Weighted cluster bounds for the depleted Kondo model on a two-dimensional net with triangles, four-rings and four sites per cell at n = 1/2

Spin-½ electrons move on an infinite two-dimensional lattice with sites A, B, C and D in each cell. Each site i of kind A or B also has a localized spin ½, labelled i′. Each cell's bonds, with the far end's cell offset in brackets, are of four types:
  α: A–D, B–D
  β: B–C, A–C(1,0)
  γ: B–C(0,1), A–C(1,1)
  δ: D–C(0,1), D–C(1,1)
Coordination numbers are 3 for A and B, 6 for C, and 4 for D.

  H = −Σ_bonds t T_ij + Σ_sites J_K S_i·S_i′,

with T_ij = Σ_σ (c†_iσ c_jσ + h.c.), n_i = n_i↑ + n_i↓ and S_i the spin at i. Here t = 1; J_K = 2 on A and B; J_K = 0 on C and D. There are n = 1/2 electrons per site, or 2 per cell, and e is the ground-state energy per site. How well do clusters of 2 to 6 sites, and stars, bound e from below?

Bounds are rounded outwards (lower ones down, upper ones up), and levels are rounded down unless marked “about”. Gaps and percentages come from the printed numbers.

Single bonds. Sharing each site's terms equally among its bonds writes H − μ Σ n_i, with μ = −4.3, as a sum of two-site operators h.
  α, 2 per cell (1 = A, 2 = D): h = −T_12 + (2/3) S_1·S_1′ + (43/30) n_1 + 1.075 n_2. With N = 0 to 4 electrons the lowest levels are 0, 0.0016, 0.4528, 2.4242 and 301/60.
  β, 2 per cell (1 = B, 2 = C): h = −T_12 + (2/3) S_1·S_1′ + (43/30) n_1 + (43/60) n_2. The levels are 0, −0.1809, 0.0049, 1.8045 and 4.3.
  γ, 2 per cell (1 = B, 2 = C): the same h as β.
  δ, 2 per cell (1 = D, 2 = C): h = −T_12 + 1.075 n_1 + (43/60) n_2. The levels are 0, −0.1201, −0.2402, 1.6715 and 43/12.
A cell has ⟨Σ n_i⟩ = 2, so e ≥ [2 × (0) + 2 × (−0.1809) + 2 × (−0.1809) + 2 × (−0.2402) − 4.3 × 2]/4 = −2.4510.

Stars. Give each site its own terms, with μ = −1.5, and half of each of its bonds. Its neighbours then enter through a single orbital 2, with hopping ½√(Σt²).
  A and B: Σt² = 3 × 1², so h = −√0.75 T_12 + 2 S_1·S_1′ + 1.5 n_1, with lowest levels 0, −0.5√3 ≥ −0.8661, −0.9584, 1.5 − √3 ≥ −0.2321 and 3 for N = 0 to 4.
  C: Σt² = 6 × 1², so h = −√1.5 T_12 + 1.5 n_1, with lowest levels 0, 0.75 − 0.25√33 ≥ −0.6862, 1.5 − 0.5√33 ≥ −1.3723, 2.25 − 0.25√33 ≥ 0.8138 and 3 for N = 0 to 4.
  D: Σt² = 4 × 1², so h = −T_12 + 1.5 n_1, with lowest levels 0, −0.5, −1, 1 and 3 for N = 0 to 4.
So e ≥ [2 × (−0.9584) − 1.3723 − 1.0000 − 1.5 × 2]/4 ≥ −1.8223.

Upper bounds come from trial states. Uncorrelated sites, filled at random so as to minimize just the on-site terms, have energy −0.75. A Fermi sea among frozen local spins (hardly any net spin) gives e ≤ −1.4371. Separate strips holding 13/16 of the bonds, in matrix-product states of bond dimension 50, give e ≤ −1.4063. A gap is the distance from a lower bound to −1.4371, relative to the energy −0.75 + 1.4371 = 0.6871 gained over the uncorrelated sites.

Anderson's clusters. Averaging a ground state over the lattice's symmetries keeps its energy and gives equivalent terms equal means. The equivalent sites are A ~ B. So if a cluster operator h has the same total coefficient, for each type of term, as one cell of H − μ Σ n_i, then 4e − 2μ = ⟨h⟩, which is at least the lowest level λ of h over all sectors of particle number and Sᶻ. Each bound has its own best μ, and a cluster's means refer to a mixture of the lowest states of h with the right density. Several clusters (I, II, …) may share h, and then their λ add. In equal sharing, each of them counts once for every symmetric copy that it has per cell. The table gives the lower bound on e when each total is shared equally, and when the shares are optimized. Sites are named by position, so B10 is site B of cell (1,0).
row | sites | shape | bonds | largest sector | equal weights | optimized | gap | seconds
(a) | A00 D00 C11; A00 B10 C10 | triangle; path | 1α 1γ 1δ; 2β | 28 | −2.2800 | −2.2077 | 112% | 0.2
(b) | A00 D00 C11; A00 D00 C10 | triangle; path | 1α 1γ 1δ; 1α 1β | 18 | −2.4501 | −2.2100 | 112% | 0.2
(c) | A00 D00 A01 C11 | triangle, one dangling site | 1α 1β 1γ 1δ | 104 | −2.2086 | −2.1583 | 105% | 0.1
(d) | A00 D00 C10 C11 | triangle, one dangling site | 1α 1β 1γ 1δ | 52 | −2.1336 | −2.0452 | 89% | 0.1
(e) | A00 D00 B10 C10 C11 | triangle, 4-ring | 1α 2β 2γ 1δ | 325 | −2.0192 | −1.8699 | 63% | 0.5
(f) | A00 B00 C00 D00 C01 | triangle, two dangling sites | 2α 1β 1γ 1δ | 325 | −2.1467 | −1.9689 | 77% | 0.4
(g) | A00 D00 B10 C10 D10 C11 | two triangles, 4-ring | 2α 2β 2γ 2δ | 1250 | −1.8139 | −1.7552 | 46% | 0.9
(h) | A00 B00 C00 D00 C01 C11 | two triangles, one dangling site | 2α 1β 2γ 2δ | 1250 | −1.9805 | −1.8955 | 67% | 2
With equal weights (f) loses to some smaller cluster.

Number the sites as listed, from 1. Row (a) has bonds α 12, γ 13, δ 23 in I and β 13 23 in II. Its optimized weights, at μ = −3.73, round to
  h on I = −2 T_12 − 2 T_13 − 2 T_23 + 2.79 S_1·S_1′ + 4.84 n_1 + 2.44 n_3 + 3.73 n_2.
  h on II = −2(T_13 + T_23)/2 + 1.21(S_1·S_1′ + S_2·S_2′)/2 + 2.62(n_1 + n_2)/2 + 1.29 n_3.
With 0, 1, 2, … electrons the lowest levels are about 0.00, −1.075, −1.073, 3.41, 8.64, 13.92, 22.02 on I; 0.00, −0.296, −0.297, 0.73, 2.32, 4.92, 7.82 on II. The proved minima give e ≥ [−1.0753 − 0.2970 − 3.73 × 2]/4 ≥ −2.2081. A separate certificate, not shown, has less rounded coefficients, and its own minima over all particle numbers give −2.2077.

Row (d) has bonds α 12, β 13, γ 14, δ 24. Its optimized weights, at μ = −2.25, round to
  h = −2 T_12 − 2 T_13 − 2 T_14 − 2 T_24 + 4 S_1·S_1′ + 4.5 n_1 + 0.15 n_3 + 2.1 n_4 + 2.25 n_2.
The levels are about 0.00, −2.69, −3.681, −3.52, −3.36, 0.74, 4.93, 9.12, 18.00. The proved minimum gives e ≥ [−3.6807 − 2.25 × 2]/4 ≥ −2.0452.

Row (e) has bonds α 12, β 14 34, γ 15 35, δ 25. Its optimized weights, at μ = −1.85, round to
  h = −2 T_12 − 1.37 T_14 − 0.63 T_34 − 0.81 T_15 − 1.19 T_35 − 2 T_25 + 3.52 S_1·S_1′ + 0.48 S_3·S_3′ + 3.19 n_1 + 0.51 n_3 + 0.14 n_4 + 1.71 n_5 + 1.85 n_2.
The levels are about 0.00, −2.45, −3.782, −3.778, −3.766, −3.67, −2.75, −0.16, 3.82, 7.90, 14.80. The proved minimum gives e ≥ [−3.7816 − 1.85 × 2]/4 = −1.8704. A separate certificate with less rounded coefficients gives −1.8699.

Row (g) has bonds α 12 35, β 14 34, γ 16 36, δ 26 56. In its certificate, at μ = −1.96, h is the sum over rows of the coefficient times the average of the operators.
operators | equal share | mean at equal shares (uncertified) | optimized coefficient, rounded
n_i on C, total 1.96:
  n_4 | 1/2 | 0.18 | 0.17
  n_6 | 1/2 | 0.71 | 1.79
The terms that leave no choice add −2(T_12 + T_35)/2 − 2(T_14 + T_34)/2 − 2(T_16 + T_36)/2 − 2(T_26 + T_56)/2 + 4(S_1·S_1′ + S_3·S_3′)/2 + 3.92(n_1 + n_3)/2 + 1.96(n_2 + n_5)/2.
The levels are about 0.00, −1.85, −3.101, −3.101, −3.055, −2.94, −2.27, −0.57, 1.40, 4.24, 7.11, 11.17, 15.68. The proved minimum gives e ≥ [−3.1009 − 1.96 × 2]/4 ≥ −1.7553. A separate certificate with less rounded coefficients gives −1.7552. Equal weights let ⟨n_6⟩ exceed ⟨n_4⟩ by 0.53, and the optimum brings both to about 0.48.

Reweighting (g) gains 0.0587, or 16% of its gap at equal weights.

The gap 0.3181 of (g) splits among the terms of H by the difference of their uncertified means:
term | coefficient per site | mean in the bound | in the best trial state | part of the gap
T_ij on α bonds | −0.5 | 0.858 | 0.728 | 0.065
T_ij on β bonds | −0.5 | 0.738 | 0.492 | 0.123
T_ij on γ bonds | −0.5 | 0.673 | 0.792 | −0.060
T_ij on δ bonds | −0.5 | 0.767 | 0.783 | −0.008
S_i·S_i′ on A and B | 1 | −0.237 | −0.039 | 0.198

Result: −1.7552 ≤ e ≤ −1.4371, a gap of 46%. The lower bound comes from the separate certificate for row (g).